Ising model on the sodalite net, with J₁, J₃ and J₄

The infinite sodalite net has sites (2,1,0), (1,2,0), (2,0,1), (0,2,1), (1,0,2), (0,1,2), repeated with periods (2,2,2), (2,−2,2) and (−2,2,2), with metric R² = x² + y² + z². Each site has a spin σ = ±1, and H = Σ J σᵢσⱼ, counting each pair once, with couplings labelled by symmetry class.

class | R² | example | pairs per site
1 | 2 | (2,1,0) to (1,2,0) | 2
3 | 6 | (1,2,0) to (2,0,1) | 4
4 | 8 | (2,1,0) to (0,1,2) | 2

Bound the ground-state energy per site, E₀, for (J₁, J₃, J₄) = (−3, 2, −1), (3, 2, 1), (1, 1, 1) and (−1, 1, −1).

With spatial averages C = ⟨σᵢσⱼ⟩, the energy per site is E = 2J₁C₁ + 4J₃C₃ + 2J₄C₄. An inequality that holds in every state of a small cluster can be averaged over all the cluster's symmetry images. That makes it a linear constraint on these moments in any configuration, periodic or not. Below, a, b, c, … are the values on a cluster's sites, in order, and brackets give the classes of their pairs. Each step adds a constraint that the last optimum violates, and minimizes E again. The steps were picked from a wider search, with the final certificate known.

For (−3, 2, −1), E = −6C₁ + 8C₃ − 2C₄. Term by term, E ≥ −16 at the moments (C₁, C₃, C₄) = (1, −1, 1).
On the triangle a (2,1,0), b (1,2,0), c (2,0,1) [ab, ac in class 1; bc in 3], ⟨(b+c−a)²⟩ = 3 − 4C₁ + 2C₃ ≥ 1, as the sum is odd, so L₁ = 1 − 2C₁ + C₃ ≥ 0. It was −2 at the last optimum; now linear programming gives E ≥ −10 at (0, −1, 1).
On the equilateral triangle a (1,2,0), b (2,0,1), c (0,1,2) [all pairs in class 3], (a+b+c)² ≥ 1 gives L₂ = 1 + 3C₃ ≥ 0. It was −2; now E ≥ −20/3 at (1/3, −1/3, 1).
On (2,1,0), (2,0,1), (0,2,1) [ab in 1; ac in 3; bc in 4], (a−b+c)² ≥ 1 gives L₃ = 1 − C₁ + C₃ − C₄ ≥ 0. It was −2/3; now E ≥ −16/3 at (1/3, −1/3, 1/3).
On a (2,1,0), b (1,2,0), c (2,0,1), d (0,2,1), e (1,0,2) [ab, ac, bd, ce in 1; ad, ae, bc, de in 3; be, cd in 4], ⟨(a−b−c+d+e)²⟩ = 5 − 8C₁ + 8C₃ − 4C₄ ≥ 1, so L₄ = 1 − 2C₁ + 2C₃ − C₄ ≥ 0. It was −2/3; now E ≥ −4 at (1/3, −1/3, −1/3).
The certificate is E + 4 = L₁ + L₂ + 2L₄, in which no term is negative. From above, a search of periodic cells suggests σ = −1 only where z ≡ 0, 3 mod 4 (12-site cell). Per cell 8 of 24, 32 of 48 and 16 of 24 pairs are antiparallel, which matches the optimum, so E₀ = −4.
Relative to the ordering energy (a uniformly random configuration’s energy minus this one’s), 4, the gap went 300%, 150%, 67%, 33%, 0, and dropping one constraint reopens it to 17% (L₁), 50% (L₂) or 33% (L₄). For general couplings the multipliers are 2J₄ − J₁ on L₁, (J₁ + 4J₃ + 2J₄)/3 on L₂ and −2J₄ on L₄. Varying J₃ alone, the proof holds for J₃ ≥ 5/4. Below 5/4 the structure is beaten by σ = +1 everywhere, with moments (1, 1, 1).

For (3, 2, 1), E = 6C₁ + 8C₃ + 2C₄. With L₁ to L₄, E ≥ −32/3 at (−1, −1/3, −1).
On the sites of L₁, (a+b+c)² ≥ 1 gives L₅ = 1 + 2C₁ + C₃ ≥ 0. It was −4/3; now E ≥ −20/3 at (−1/3, −1/3, −1).
On the sites of L₃, (a+b+c)² ≥ 1 gives L₆ = 1 + C₁ + C₃ + C₄ ≥ 0. It was −2/3; now E ≥ −16/3 at (−1/3, −1/3, −1/3).
On the sites of L₄, ⟨(a+b+c+d+e)²⟩ = 5 + 8C₁ + 8C₃ + 4C₄ ≥ 1, so L₇ = 1 + 2C₁ + 2C₃ + C₄ ≥ 0. It was −2/3; now E ≥ −4 at (−1/3, −1/3, 1/3).
The certificate is E + 4 = L₂ + L₅ + 2L₇. Take σ = −1 only at (1,2,0), (1,0,2), (0,1,2), with periods (2,2,2), (2,−2,2), (−2,2,2) (6-site cell). Per cell 8 of 12, 16 of 24 and 4 of 12 pairs are antiparallel, which matches the optimum, so E₀ = −4.
Relative to the ordering energy, 4, the gap went 167%, 67%, 33%, 0, and dropping one constraint reopens it to 13% (L₂), 17% (L₅) or 33% (L₇). For general couplings the multipliers are (4J₃ − J₁ − 2J₄)/3 on L₂, J₁ − 2J₄ on L₅ and 2J₄ on L₇. Varying J₃ alone, the proof holds for J₃ ≥ 5/4. Below 5/4 the structure is beaten by σ = −1 only at (1,2,0), (3,2,0), (2,0,1), (0,1,2), (0,3,2), (2,0,3), with periods (4,0,0), (0,4,0), (0,0,4) (12-site cell), with moments (−1, 1, −1).

For (1, 1, 1), E = 2C₁ + 4C₃ + 2C₄. With L₁ to L₇, E ≥ −8/3 at (1/3, −1/3, −1).
The certificate is E + 8/3 = (2/3)L₁ + (5/3)L₇ + (1/3)(1 + C₄). Take σ = −1 only at (2,1,0), (1,2,0), (3,2,0), (0,2,1), (0,3,2), (0,2,3), with periods (4,0,0), (0,4,0), (0,0,4) (12-site cell). Per cell 8 of 24, 32 of 48 and 24 of 24 pairs are antiparallel, which matches the optimum, so E₀ = −8/3.
The simpler choice of σ = −1 only at (1,2,0), (1,0,2), (0,1,2), with periods (2,2,2), (2,−2,2), (−2,2,2) (6-site cell) has moments (−1/3, −1/3, 1/3), so the certificate's nonzero terms are L₁ = 4/3 and 1 + C₄ = 4/3, and it lies (2/3)·(4/3) + (1/3)·(4/3) = 4/3 above the lower bound.

For (−1, 1, −1), E = −2C₁ + 4C₃ − 2C₄. With L₁ to L₇, E ≥ −8/3 at (−1/3, −1/3, 1).
The certificate is E + 8/3 = (2/3)L₂ + L₄ + (1 − C₄). Take σ = −1 only where y ≡ 1 mod 2 (6-site cell). Per cell 8 of 12, 16 of 24 and 0 of 12 pairs are antiparallel, which matches the optimum, so E₀ = −8/3.
As C₁ = −1/3 + (1/3)L₂ − (1/2)L₄ + (1/2)(1 − C₄), any configuration within ε of E₀ has −1/3 − (1/2)ε ≤ C₁ ≤ −1/3 + (1/2)ε.

The searches whose results were kept took 0.6 s.